The best shape of cluster for the depleted Kondo model on the two-leg ladder at n = 1/4

Spin-½ electrons move on an infinite one-dimensional lattice with sites A, B, C and D in each cell. Each site i of kind A or D also has a localized spin ½, labelled i′. Each cell's bonds, with the far end's cell offset in brackets, are of two types:
  α (legs): A–C, B–D, C–A(1), D–B(1), with t = 1
  β (rungs): A–B, C–D, with t = 1.5
Each site has three bonds.

  H = −Σ_bonds t T_ij + Σ_sites J_K S_i·S_i′,

with T_ij = Σ_σ (c†_iσ c_jσ + h.c.), n_i = n_i↑ + n_i↓ and S_i the spin at i. Here J_K = 4 on A and D; J_K = 0 on B and C. There are n = 1/4 electrons per site, or 1 per cell, and e is the ground-state energy per site.

Which of these clusters of five sites gives the highest lower bound on e? Sites are named by position, so B1 is site B of cell 1.
  (a) A0 B0 D0 B1 D1
  (b) A0 B0 C0 A1 C1
  (c) A0 C0 D0 A1 C1
  (d) A0 C0 D0 B1 D1
  (e) A0 C0 A1 B1 C1
  (f) A0 B0 C0 A1 B1
  (g) A0 B0 D0 A1 B1
  (h) A0 B0 C0 D0 A1
  (i) A0 B0 C0 D0 B1

Bounds are rounded outwards (lower ones down, upper ones up). Gaps come from the printed numbers.

Averaging a ground state over the lattice's symmetries keeps its energy and gives equivalent terms equal means. The equivalent sites are A ~ D and B ~ C. So if a cluster operator h has the same total coefficient, for each type of term, as one cell of H − μ Σ n_i, then 4e − μ = ⟨h⟩, which is at least the lowest level λ of h over all sectors of particle number and Sᶻ. Each bound has its own best μ, and a cluster's means refer to a mixture of the lowest states of h with the right density. A cell has four α bonds and two β bonds, so with the sites numbered as listed, equal weights are:
cluster | bonds | shape | weight of a bond (α, β) | of a site (A, B)
(a) | α 23 34 45, β 12 | path | 4/3, 2 | 2/3, 1
(b) | α 13 34 45, β 12 | path | 4/3, 2 | 1, 2/3
(c) | α 12 24 45, β 23 | tree | 4/3, 2 | 2/3, 1
(d) | α 12 34 45, β 23 | path | 4/3, 2 | 2/3, 1
(e) | α 12 23 35, β 34 | tree | 4/3, 2 | 1, 2/3
(f) | α 13 34, β 12 45 | path | 2, 1 | 1, 2/3
(g) | α 23 35, β 12 45 | path | 2, 1 | 2/3, 1
(h) | α 13 24 35, β 12 34 | 4-ring, one dangling site | 4/3, 1 | 2/3, 1
(i) | α 13 24 45, β 12 34 | 4-ring, one dangling site | 4/3, 1 | 1, 2/3

Upper bounds come from trial states. Uncorrelated sites, filled at random so as to minimize just the on-site terms, have energy −0.75. A Fermi sea among frozen local spins (hardly any net spin) gives e ≤ −0.8827. Matrix-product states of bond dimension 16, 40 and 100 give e ≤ −1.1198, −1.1213 and −1.1215, the last with Sᶻ = 1/2 per cell. A gap is the distance from a lower bound to −1.1215, relative to the energy −0.75 + 1.1215 = 0.3715 gained over the uncorrelated sites.

Each bound is at its best μ. N lists the particle numbers in one optimal mixture, with uncertified probabilities.
cluster | equal weights | optimized weights | gap | N | seconds
(a) | −1.3370 | −1.2291 | 29% | 1 (0.65), 2 (0.35) | 0.3
(b) | −1.4036 | −1.2681 | 39% | 1 (0.86), 2 (0.14) | 0.2
(c) | −1.3740 | −1.1874 | 18% | 1 (0.66), 2 (0.34) | 0.4
(d) | −1.3646 | −1.2279 | 29% | 1 (0.65), 2 (0.35) | 0.3
(e) | −1.4489 | −1.2664 | 39% | 1 (0.86), 2 (0.14) | 0.3
(f) | −1.3275 | −1.2617 | 38% | 1 (0.86), 2 (0.14) | 0.2
(g) | −1.2806 | −1.2206 | 27% | 1 (0.65), 2 (0.35) | 0.4
(h) | −1.2087 | −1.1704 | 13% | 1 (0.65), 2 (0.35) | 0.5
(i) | −1.2673 | −1.2326 | 30% | 1 (0.86), 2 (0.14) | 0.3

Cluster (h) is best either way. Reweighting helps (c) most, by 0.1866.

The weights of (b), at μ = −4.63, round to
  h = −1.84 T_13 − 1.85 T_34 − 0.31 T_45 − 3 T_12 + 4 S_1·S_1′ + 4 S_4·S_4′ + 5.5 n_1 + 3.76 n_4 + 4.33 n_2 + 4.74 n_3 + 0.19 n_5.
With 0, 1, 2, … electrons the lowest levels are about 0.00, −0.443, −0.440, −0.19, 0.19, 2.93, 7.07, 11.93, 18.52, 26.46, 37.04. The proved minimum gives e ≥ [−0.4427 − 4.63]/4 ≥ −1.2682. A separate certificate, not shown, has less rounded coefficients, and its own minimum over all particle numbers gives −1.2681.

The weights of (c), at μ = −4.03, round to
  h = −1.65 T_12 − 2.03 T_24 − 0.32 T_45 − 3 T_23 + 2.32 S_1·S_1′ + 3.03 S_3·S_3′ + 2.65 S_4·S_4′ + 2.04 n_1 + 3.38 n_3 + 2.64 n_4 + 7.83 n_2 + 0.23 n_5.
The levels are about 0.00, −0.720, −0.718, −0.50, −0.24, 0.32, 3.31, 7.19, 11.97, 21.69, 32.24. The proved minimum gives e ≥ [−0.7200 − 4.03]/4 = −1.1875. A separate certificate with less rounded coefficients gives −1.1874.

For (h), at μ = −3.84, h is the sum over rows of the coefficient times the average of the operators.
operators | equal share | mean at equal shares (uncertified) | optimized coefficient, rounded
T_ij on α bonds, total −4:
  T_13 | 1/3 | 0.50 | −1.81
  T_24 | 1/3 | 0.42 | −0.4
  T_35 | 1/3 | 0.21 | −1.79
T_ij on β bonds, total −3:
  T_12 | 1/2 | 0.45 | −0.21
  T_34 | 1/2 | 0.52 | −2.79
S_i·S_i′ on A and D, total 8:
  S_1·S_1′ | 1/3 | −0.33 | 2.6
  S_4·S_4′ | 1/3 | −0.32 | 3.21
  S_5·S_5′ | 1/3 | −0.05 | 2.19
n_i on A and D, total 7.68:
  n_1 | 1/3 | 0.48 | 2.29
  n_4 | 1/3 | 0.47 | 3.37
  n_5 | 1/3 | 0.08 | 2.02
n_i on B and C, total 7.68:
  n_2 | 1/2 | 0.13 | 0.19
  n_3 | 1/2 | 0.18 | 7.49
The levels are about 0.00, −0.842, −0.845, −0.78, −0.46, 0.003, 2.85, 6.60, 11.35, 20.59, 30.72. The proved minimum gives e ≥ [−0.8453 − 3.84]/4 ≥ −1.1714. A separate certificate with less rounded coefficients gives −1.1704. Equal weights let ⟨n_1⟩ exceed ⟨n_5⟩ by 0.40, and the optimum brings both to about 0.35.

The gap 0.0489 of (h) splits among the terms of H by the difference of their uncertified means:
term | coefficient per site | mean in the bound | in the best trial state | part of the gap
T_ij on α bonds | −1 | 0.3654 | 0.2878 | 0.078
T_ij on β bonds | −0.75 | 0.4326 | 0.4040 | 0.021
S_i·S_i′ on A and D | 2 | −0.2403 | −0.2654 | −0.050

Two shapes can share H, each adding its own λ. Pairing (h) with (a), (b), (c), (d), (e), (f), (g) or (i) gains nothing at this precision.

Result: −1.1704 ≤ e ≤ −1.1215, a gap of 13%. The lower bound comes from the separate certificate for cluster (h). The best mean-field energy found, −0.8827, is too high by 0.2388 to 0.2877.

With J_K tripled, the optimized bounds become (a) −2.4711, (b) −2.5095, (c) −2.4237, (d) −2.4709, (e) −2.5095, (f) −2.5081, (g) −2.4662, (h) −2.4217 and (i) −2.4833, so the lead is unchanged.